An electron in an island with two mirror planes and 7 facets

In nm, the crystal is cut out by z ≥ 0, y ≤ 3, x + z ≤ 5 and y + 2z ≤ 7, with their images under sign changes of x and y. Bound the lowest eigenvalue λ of the continuum −∇² with hard walls, and the confinement energy 38.1λ/m meV for an effective mass of m = 0.2 electron masses.

Bounds are rounded outwards (lower ones down, upper ones up). Gaps, percentages and energies in meV come from the printed bounds.

facet | copies | corners | area | distance from (0, 0, 2) | copies×area/distance
z = 0 | 1 | (−5, −3, 0), (5, −3, 0), (5, 3, 0), (−5, 3, 0) | 60 | 2 | 30
y = 3 | 2 | (−5, 3, 0), (−3, 3, 2), (3, 3, 2), (5, 3, 0) | 16 | 3 | 32/3
x + z = 5 | 2 | (5, −3, 0), (5, 3, 0), (3, 3, 2), (3/2, 0, 7/2), (3, −3, 2) | 33√2/2 | 3√2/2 | 22
y + 2z = 7 | 2 | (−3/2, 0, 7/2), (3/2, 0, 7/2), (3, 3, 2), (−3, 3, 2) | 27√5/4 | 3√5/5 | 45/2

The volume is 40 + 32 + 33 + 27/2 = 237/2, and a ball of that volume has a lower level (Faber–Krahn), so λ ≥ 1.063. A trial state that is constant on scaled copies of the surface gives λ ≤ π²Σ(area/distance)/(3×volume) ≈ π²×85.167/(3×118.50), at most 2.365.

The section at height z has the area S = 60 − 12z for 0 ≤ z ≤ 2 and 140 − 68z + 8z² for 2 ≤ z ≤ 7/2. By Faber–Krahn in the plane it costs at least V = (2.4048255…)²π/S, so the lowest level of −f″ + Vf is a lower bound. With each slab's least V, integrate −f″ + Vf = 1.34f downwards from f(7/2) = 0:

down to z | largest S | V ≥ | −f′/f
3.4 | 1.280 | 14.1 | 10.4
3.2 | 4.320 | 4.20 | 3.65
3 | 8.000 | 2.27 | 2.23
2.8 | 12.32 | 1.47 | 1.56
2.6 | 17.28 | 1.05 | 1.14
2.4 | 22.88 | 0.794 | 0.840
2.2 | 29.12 | 0.623 | 0.594
2 | 36.00 | 0.504 | 0.380
1.8 | 38.40 | 0.473 | 0.190
1.6 | 40.80 | 0.445 | 0.0081
1.4 | 43.20 | 0.420 | −0.178
1.2 | 45.60 | 0.398 | −0.383
1 | 48.00 | 0.378 | −0.626
0.8 | 50.40 | 0.360 | −0.944
0.6 | 52.80 | 0.344 | −1.42
0.4 | 55.20 | 0.329 | −2.28
0.2 | 57.60 | 0.315 | −4.62
0 | 60.00 | 0.302 | −76

With no node, λ ≥ 1.34. Among states even under x → −x and y → −y, Liu's Crouzeix–Raviart bound (10264 faces) puts the first two levels above 1.49 and 2.8. Given the second, Lehmann–Goerisch turns each Ritz upper bound into a lower one, here with polynomials on 55 tetrahedra:

degree | functions | lower | upper | gap/upper | time
2 | 63 | 1.58 | 1.74 | 9.2% | 20 ms
3 | 223 | 1.6717 | 1.6765 | 0.29% | 40 ms
4 | 542 | 1.67429 | 1.67470 | 0.024% | 70 ms
6 | 1877 | 1.674525 | 1.674571 | 0.0027% | 0.3 s

With 1.674525 ≤ λ ≤ 1.674571, the energy is 318.997 to 319.006 meV, of which Faber–Krahn proves 63% and the slices 80%. The lowest level that is odd under x → −x lies in [2.4275, 2.4293], by the same method, so it is 143.43 to 143.79 meV higher. The lowest level that is odd under y → −y lies in [2.7341, 2.7361], by the same method, so it is 201.84 to 202.24 meV higher.